Freezing one spin at a time: a lower bound for a 12-site piece of the triangular lattice in the attractive Hubbard model

The sites, with one orbital each, lie on a triangular grid:

   1       2   3
 4   5   6   7   8   9
      10  11  12

The 20 nearest-neighbour bonds are 2–3, 4–5–6–7–8–9, 10–11–12, 1–4, 1–5, 2–6, 2–7, 3–7, 3–8, 5–10, 6–10, 6–11, 7–11, 7–12 and 8–12. The Hamiltonian is H = −t Σ hᵢⱼ + U Σ nᵢ↑nᵢ↓, where hᵢⱼ = Σσ (c†ᵢσ cⱼσ + h.c.) hops along a bond. Here t = 1 and U = −2, so energies are in units of t.

We bound E₀, the lowest energy of this finite lattice model with 10 electrons, from below using only 12×12 matrices.

Bounds are rounded outwards (lower ones down, upper ones up), unless marked “about”. Gaps and percentages come from the printed numbers.

The one-electron levels are −3.9288, −2.4781, −1.4816, −1.0738, −0.3950, 0.4206, 0.8620, 1, 1.2736, 1.6796, 1.8824 and 2.2390, so 10 free electrons close a shell below a gap of 0.8156. Minimizing the one-body part and the interaction separately gives about −28.71. From above, the best determinant found gives −23.103 and a Lanczos vector of spin 0 over 627,264 determinants gives E₀ ≤ −23.681, a correlation energy of 0.578.

Every multiplet has a state with five electrons of each spin. Write H = H↑ + H↓, where H↑ has the up spins' one-body terms and half of the interaction. The down electrons don't move in H↑ (a Falicov–Kimball model), so its minimum is found by freezing them on five sites, lowering those by 1, and filling the lowest five levels. H↓ has the same minimum. There are 792 patterns, in 582 symmetry classes, and all were bounded in interval arithmetic in 0.02 s. These are the lowest eight and the highest two. A bond is cut if just one of its ends holds a frozen electron.

frozen on | equivalent patterns | bonds cut | moving electrons there | energy ≥
{1, 2, 9, 10, 12} | 2 | 12 | 3.02 | −12.0217
{1, 2, 6, 9, 12} | 2 | 12 | 2.98 | −12.0020
{1, 3, 6, 9, 12} | 2 | 14 | 3.06 | −11.9996
{1, 2, 8, 9, 12} | 2 | 9 | 2.88 | −11.9894
{2, 5, 9, 10, 12} | 1 | 12 | 2.95 | −11.9809
{1, 2, 9, 11, 12} | 2 | 11 | 2.92 | −11.9755
{3, 5, 6, 9, 12} | 1 | 14 | 3.03 | −11.9724
{2, 5, 6, 9, 12} | 1 | 12 | 2.92 | −11.9691
{1, 4, 5, 6, 10} | 1 | 4 | 2.21 | −11.4134
{1, 4, 5, 6, 7} | 1 | 9 | 2.24 | −11.4052

With {1, 2, 9, 10, 12} frozen, the filled levels are −4.216, −2.851, −1.944, −1.781 and −1.229, and the next is −0.074. Before rounding, the filled levels add up to the table's first energy, so E₀ ≥ 2×(−12.0217) = −24.0434. That closes 93% of the distance from −28.71 to the upper bound and leaves 63% of the correlation energy.

Nothing yet makes the frozen and the moving electrons share one density, as the two spins do at Sᶻ = 0 in any multiplet. Adding Σ wᵢ(nᵢ↑ − nᵢ↓) to H↑ and subtracting it from H↓ leaves H unchanged, and keeps the halves mirror images. A moving electron now pays wᵢ and a frozen one −wᵢ. The table gives mean densities per spin and site for the pattern above, each rounded on its own, and tuned values of w, with w₁ = 0.

equivalent sites | frozen | moving | trial state | w
1, 4 | 1/2 | 0.40 | 0.38 | 0
2 | 1 | 0.56 | 0.45 | −0.09
3 | 0 | 0.24 | 0.34 | −0.03
5 | 0 | 0.30 | 0.36 | 0.03
6 | 0 | 0.29 | 0.38 | −0.02
7 | 0 | 0.29 | 0.32 | 0.08
8 | 0 | 0.33 | 0.41 | −0.01
9 | 1 | 0.76 | 0.70 | −0.14
10 | 1 | 0.53 | 0.37 | −0.03
11 | 0 | 0.29 | 0.38 | −0.03
12 | 1 | 0.61 | 0.53 | −0.13

lowest patterns now | bonds cut | filled levels' sum ≥ | Σw over the pattern | energy ≥
{1, 2, 7, 8, 10} | 14 | −11.9748 | −0.05 | −11.9248
{1, 7, 8, 10, 11} | 13 | −11.9143 | 0.01 | −11.9243
{1, 7, 9, 10, 12} | 13 | −12.1441 | −0.22 | −11.9241
{1, 6, 7, 9, 12} | 13 | −12.1327 | −0.21 | −11.9227
{1, 3, 6, 9, 12} | 14 | −12.2413 | −0.32 | −11.9213
{1, 2, 5, 8, 11} | 15 | −12.0204 | −0.1 | −11.9204

So E₀ ≥ 2×(−11.9248) = −23.8496, and the gap shrinks by 53%, to 29% of the correlation energy. For other U and electron numbers N the same steps give:

U | N | a lowest pattern at w = 0 | bonds cut | E₀ ≥ | with tuned w | E₀ ≤ (determinant)
−4 | 10 | {1, 3, 6, 9, 12} | 14 | −30.781 | −30.513 | −28.170
0.5 | 10 | {1, 3, 5, 6, 7} | 12 | −17.830 | −17.723 | −17.651
2 | 10 | {1, 3, 5, 6, 7} | 12 | −15.559 | −15.337 | −14.485
4 | 10 | {1, 3, 6, 7, 9} | 13 | −13.402 | −13.233 | −10.990
8 | 10 | {1, 3, 6, 9, 12} | 14 | −11.264 | −10.920 | −7.759
16 | 10 | {1, 3, 9, 10, 12} | 12 | −9.494 | −8.999 | −5.594
−2 | 4 | {5, 7} | 10 | −14.261 | −13.885 | −13.659
−2 | 6 | {5, 6, 8} | 11 | −18.220 | −17.986 | −17.515
−2 | 8 | {2, 5, 8, 11} | 15 | −21.736 | −21.436 | −20.767
−2 | 12 | {1, 2, 3, 9, 10, 12} | 13 | −25.528 | −25.222 | −24.388
−2 | 14 | {1, 2, 3, 4, 9, 10, 12} | 13 | −26.194 | −25.866 | −25.035
−2 | 16 | {1, 2, 3, 4, 5, 9, 11, 12} | 12 | −26.754 | −26.356 | −25.671